A ladder of bounds on the lowest ¹Σ⁺, ³Σ⁺ and ³Π levels of LiHe₂⁵⁺ (line with spacings R and 2R, R = 1 bohr)

Two electrons move in the continuum around fixed nuclei: He(1), He(2) and Li lie on a line in that order, with spacings R and 2R, where R = 1. In atomic units Ĥ = h₁ + h₂ + 1/r₁₂, with h = −∇²/2 − 2/r_He(1) − 2/r_He(2) − 3/r_Li. Energies omit the nuclear repulsion, 4/1 + 6/2 + 6/3 = 9. The point group is C∞v, of whose rotations about the z axis only multiples of 45° are used to sort the states. In each of the sectors ¹Σ⁺ (totally symmetric), ³Σ⁺ and ³Π (transforming like x), the levels are E₀ ≤ E₁ ≤ …, with each multiplet counted once. Enclose E₀.

Bounds are rounded outwards (lower ones and ρ down, upper ones up). Percentage gaps come from the printed numbers.

The simplest bound unites the centres. With the hydrogen-like g_A = −∇²/2 − 7/r_A, h = (2/7)g_He(1) + (2/7)g_He(2) + (3/7)g_Li, so dropping the repulsion and filling each g's shells gives at least −49 for singlets (1s²) and −30.625 for triplets (1s 2s). The states of h below −1.58 are counted by the eigenvalues above 1 of its Birman–Schwinger kernel. Expanding that in 1518 Sturmians, with a bound on the rest, shows that eigenvalue number 18 is at most 0.974, so there are only 17: 7×σ + 4×π + δ. Gaussian orbitals |i⟩ approximate those, and 5×σ + 3×π + δ more allow for correlation. Bounds on their residuals prove h ≥ Σ eᵢ|i⟩⟨i| − 1.58(1 − P), where P projects on all 30. These are the main ones used below, with their radius about the centre of charge, their mean inverse distance from each kind of centre (which shows where they sit) and their e:

orbital | √⟨r²⟩ | ⟨1/r_He(1)⟩ | ⟨1/r_He(2)⟩ | ⟨1/r_Li⟩ | e
1σ | 1.49 | 0.35 | 0.54 | 2.92 | −6.199
2σ | 1.21 | 1.48 | 1.87 | 0.50 | −5.668
3σ | 1.48 | 1.57 | 1.25 | 0.52 | −3.990
1π | 1.63 | 0.61 | 0.77 | 0.55 | −2.993
4σ | 1.8 | 0.62 | 0.96 | 0.73 | −2.733
2π | 2.0 | 0.54 | 0.58 | 0.69 | −2.486

¹Σ⁺ has 12·13/2 (σ⊗σ) + 7·8/2 (π⊗π) + 2·3/2 (δ⊗δ) = 109 configurations. ³Σ⁺ has 12·11/2 (σ⊗σ) + 7·6/2 (π⊗π) + 2·1/2 (δ⊗δ) = 88 configurations. ³Π has 12·7 (σ⊗π) + 7·2 (π⊗δ) = 98 configurations. Without repulsion a configuration has its bare energy, the sum of its e. A state with an electron outside P is only known to lie above −6.199 − 1.58 = −7.779, a ceiling on every bound from these orbitals. Bazley's projection restores part of the repulsion: by Cauchy–Schwarz, 1/r₁₂ is at least the operator that is (Q r₁₂ Q)⁻¹ on a set Q of configurations and 0 elsewhere, so that replacement lowers every level.

Alone in Q, a configuration is lifted by 1/⟨r₁₂⟩, which is less than its true ⟨1/r₁₂⟩, while the others stay at their bare energies. The lowest few are:

sector | configuration | bare | ⟨r₁₂⟩ | bare + 1/⟨r₁₂⟩ | ⟨1/r₁₂⟩
¹Σ⁺ | (1σ)² | −6.199 − 6.199 = −12.398 | 0.7898 | −11.13 | 1.80
¹Σ⁺ | 1σ 2σ | −6.199 − 5.668 = −11.867 | 2.299 | −11.43 | 0.543
¹Σ⁺ | (2σ)² | −5.668 − 5.668 = −11.336 | 1.056 | −10.39 | 1.30
¹Σ⁺ | 1σ 3σ | −6.199 − 3.990 = −10.189 | 2.429 | −9.78 | 0.548
³Σ⁺ | 1σ 2σ | −6.199 − 5.668 = −11.867 | 2.415 | −11.45 | 0.446
³Σ⁺ | 1σ 3σ | −6.199 − 3.990 = −10.189 | 2.467 | −9.78 | 0.481
³Σ⁺ | 2σ 3σ | −5.668 − 3.990 = −9.658 | 1.523 | −9.00 | 0.775
³Σ⁺ | 1σ 4σ | −6.199 − 2.733 = −8.932 | 2.116 | −8.46 | 0.600
³Π | 1σ 1π | −6.199 − 2.993 = −9.192 | 2.197 | −8.74 | 0.534
³Π | 1σ 2π | −6.199 − 2.486 = −8.685 | 2.110 | −8.21 | 0.616
³Π | 2σ 1π | −5.668 − 2.993 = −8.661 | 1.866 | −8.13 | 0.636
³Π | 2σ 2π | −5.668 − 2.486 = −8.154 | 2.305 | −7.72 | 0.527

With Q made of all configurations of the lowest orbitals (17 s in all), each sector's first two levels are bounded as follows:

orbitals | size of Q in ¹Σ⁺ | E₀ ≥ | E₁ ≥ | size of Q in ³Σ⁺ | E₀ ≥ | E₁ ≥ | size of Q in ³Π | E₀ ≥ | E₁ ≥
1 | 1 | −11.867 | −11.336 | 0 | −11.867 | −10.189 | 0 | −9.192 | −8.685
2 | 3 | −11.478 | −11.003 | 1 | −11.453 | −10.189 | 0 | −9.192 | −8.685
3 | 6 | −11.468 | −10.987 | 3 | −11.439 | −9.764 | 0 | −9.192 | −8.685
5 | 7 | −11.467 | −10.986 | 3 | −11.439 | −9.764 | 3 | −8.737 | −8.685
8 | 13 | −11.466 | −10.968 | 7 | −11.438 | −9.752 | 8 | −8.732 | −8.164
12 | 25 | −11.462 | −10.939 | 16 | −11.435 | −9.743 | 14 | −8.729 | −8.161
17 | 39 | −11.461 | −10.934 | 27 | −11.434 | −9.739 | 32 | −8.722 | −8.148
23 | 63 | −11.457 | −10.914 | 47 | −11.431 | −9.734 | 55 | −8.718 | −8.137
30 | 109 | −11.454 | −10.810 | 88 | −11.430 | −9.727 | 98 | −8.713 | −8.125

For a normalized ψ of K symmetrized correlated Gaussians, λ = ⟨Ĥ⟩ is an upper bound and r = (Ĥ − λ)ψ is the residual. If λ < ρ ≤ E₁, then (Ĥ − E₀)(Ĥ − ρ) ≥ 0, which gives Temple's E₀ ≥ λ − ‖r‖²/(ρ − λ). Even with half its kinetic energy, h is certified to stay above −12.9. So with T the electrons' kinetic energy and any s > 0, Ĥ + c ≥ (T + s)/2 for c = 25.8 + s/2. Dividing the product by Ĥ + c discounts the residual's short wavelengths, and gives the weighted bound E₀ ≥ λ − μ(ρ + c)/(ρ − λ) for a certified μ ≥ 2⟨r|(T + s)⁻¹|r⟩. Both norms are rounded up far enough to cover the rounding of λ.

¹Σ⁺ has ρ = −10.81, s = 5 and c = 28.3:

K | λ | ‖r‖² | μ | Temple's bound | weighted bound | seconds
4 | −11.194 | 28.9 | 0.441 | −86.5 | −31.281 | 0.1
8 | −11.355 | 18.3 | 0.139 | −45.0 | −15.816 | 0.4
16 | −11.418 | 11.2 | 0.0405 | −29.9 | −12.584 | 0.9
32 | −11.434 | 6.39 | 0.00780 | −21.7 | −11.653 | 2.0
64 | −11.4379 | 2.51 | 0.000956 | −15.44 | −11.4646 | 4.7
128 | −11.43830 | 1.13 | 8.08×10⁻⁵ | −13.24 | −11.44055 | 14
256 | −11.438329 | 0.357 | 6.64×10⁻⁶ | −12.007 | −11.438514 | 48

In the last row ρ − λ = 0.628329, so the weighted bound subtracts 6.64×10⁻⁶·17.49/0.628329 ≤ 0.000185.

³Σ⁺ has ρ = −9.727, s = 5 and c = 28.3:

K | λ | ‖r‖² | μ | Temple's bound | weighted bound | seconds
4 | −11.189 | 29.0 | 0.435 | −31.1 | −16.716 | 0.2
8 | −11.346 | 17.0 | 0.120 | −21.9 | −12.723 | 0.4
16 | −11.405 | 9.62 | 0.0245 | −17.14 | −11.677 | 1
32 | −11.4156 | 4.47 | 0.00409 | −14.07 | −11.4606 | 2.0
64 | −11.41717 | 2.28 | 0.000421 | −12.77 | −11.42180 | 5.2
128 | −11.417330 | 0.787 | 3.21×10⁻⁵ | −11.883 | −11.417683 | 15
256 | −11.4173410 | 0.309 | 3.26×10⁻⁶ | −11.601 | −11.4173769 | 50

In the last row ρ − λ = 1.6903410, so the weighted bound subtracts 3.26×10⁻⁶·18.573/1.6903410 ≤ 0.0000359.

³Π has ρ = −8.125, s = 5 and c = 28.3 (its Gaussians also reach ³Φ, which Bazley's bound puts above −7.779):

K | λ | ‖r‖² | μ | Temple's bound | weighted bound | seconds
4 | −8.608 | 16.7 | 0.111 | −43.2 | −13.245 | 0.3
8 | −8.665 | 11.6 | 0.0493 | −30.2 | −10.507 | 0.7
16 | −8.691 | 6.46 | 0.0146 | −20.2 | −9.212 | 1.6
32 | −8.699 | 3.39 | 0.00329 | −14.61 | −8.815 | 3.5
64 | −8.7005 | 2.04 | 0.000606 | −12.25 | −8.7218 | 8.2
128 | −8.70074 | 0.684 | 0.000119 | −9.89 | −8.70491 | 24
256 | −8.70078 | 0.305 | 3.26×10⁻⁵ | −9.231 | −8.70193 | 77

In the last row ρ − λ = 0.57578, so the weighted bound subtracts 3.26×10⁻⁵·20.175/0.57578 ≤ 0.00115.

Here are the lower bounds together. In brackets is each one's gap to the best upper bound, relative to the ionization energy (the ion's ground energy, from a separate trial function, less this level's upper bound: −6.191 + 11.438 = 5.247 for ¹Σ⁺, −6.191 + 11.417 = 5.226 for ³Σ⁺, −6.191 + 8.700 = 2.509 for ³Π).

method | ¹Σ⁺ | ³Σ⁺ | ³Π
united centres | −49 (716%) | −30.625 (368%) | −30.625 (874%)
bare | −12.398 (18%) | −11.867 (8.6%) | −9.192 (20%)
Bazley, one configuration | −11.867 (8.2%) | −11.453 (0.68%) | −8.737 (1.4%)
Bazley, 30 orbitals | −11.454 (0.30%) | −11.430 (0.24%) | −8.713 (0.49%)
Temple | −12.007 (11%) | −11.601 (3.5%) | −9.231 (21%)
weighted | −11.438514 (0.0035%) | −11.4173769 (0.00069%) | −8.70193 (0.046%)
E₀ ∈ | [−11.438514, −11.438329] | [−11.4173769, −11.4173410] | [−8.70193, −8.70078]

³Σ⁺ − ¹Σ⁺ is in [0.0209521, 0.0211730], and the first row whose bound on ³Σ⁺ proves that order is "Bazley, 30 orbitals". ³Π − ¹Σ⁺ is in [2.736399, 2.737734], and the first row whose bound on ³Π proves that order is "bare". Adding 9 for the centres puts ¹Σ⁺ above −2.439, at least 4.783 above separated ground-state Li⁺ + He²⁺ + He²⁺ (at most −(3 − 5/16)² ≤ −7.222, by a screened 1s² trial function). Adding 9 for the centres puts ³Σ⁺ above −2.418, at least 4.082 above separated ground-state Li²⁺ + He⁺ + He²⁺ (−9/2 − 2 = −6.5). The lowest triplet is ³Σ⁺, as the same methods give ³Π ≥ −8.70193 and at least −7.779 in every other sector. The last trial functions have these means, which are not bounds (Σ runs over the electrons, and equivalent centres are averaged):

state | kinetic energy | r₁₂ | 1/r₁₂ | Σ1/r_He(1) | Σ1/r_He(2) | Σ1/r_Li
¹Σ⁺ | 6.773 | 2.42 | 0.459 | 1.864 | 2.336 | 3.424
³Σ⁺ | 6.911 | 2.48 | 0.431 | 1.910 | 2.344 | 3.418
³Π | 5.785 | 2.53 | 0.444 | 1.048 | 1.335 | 3.388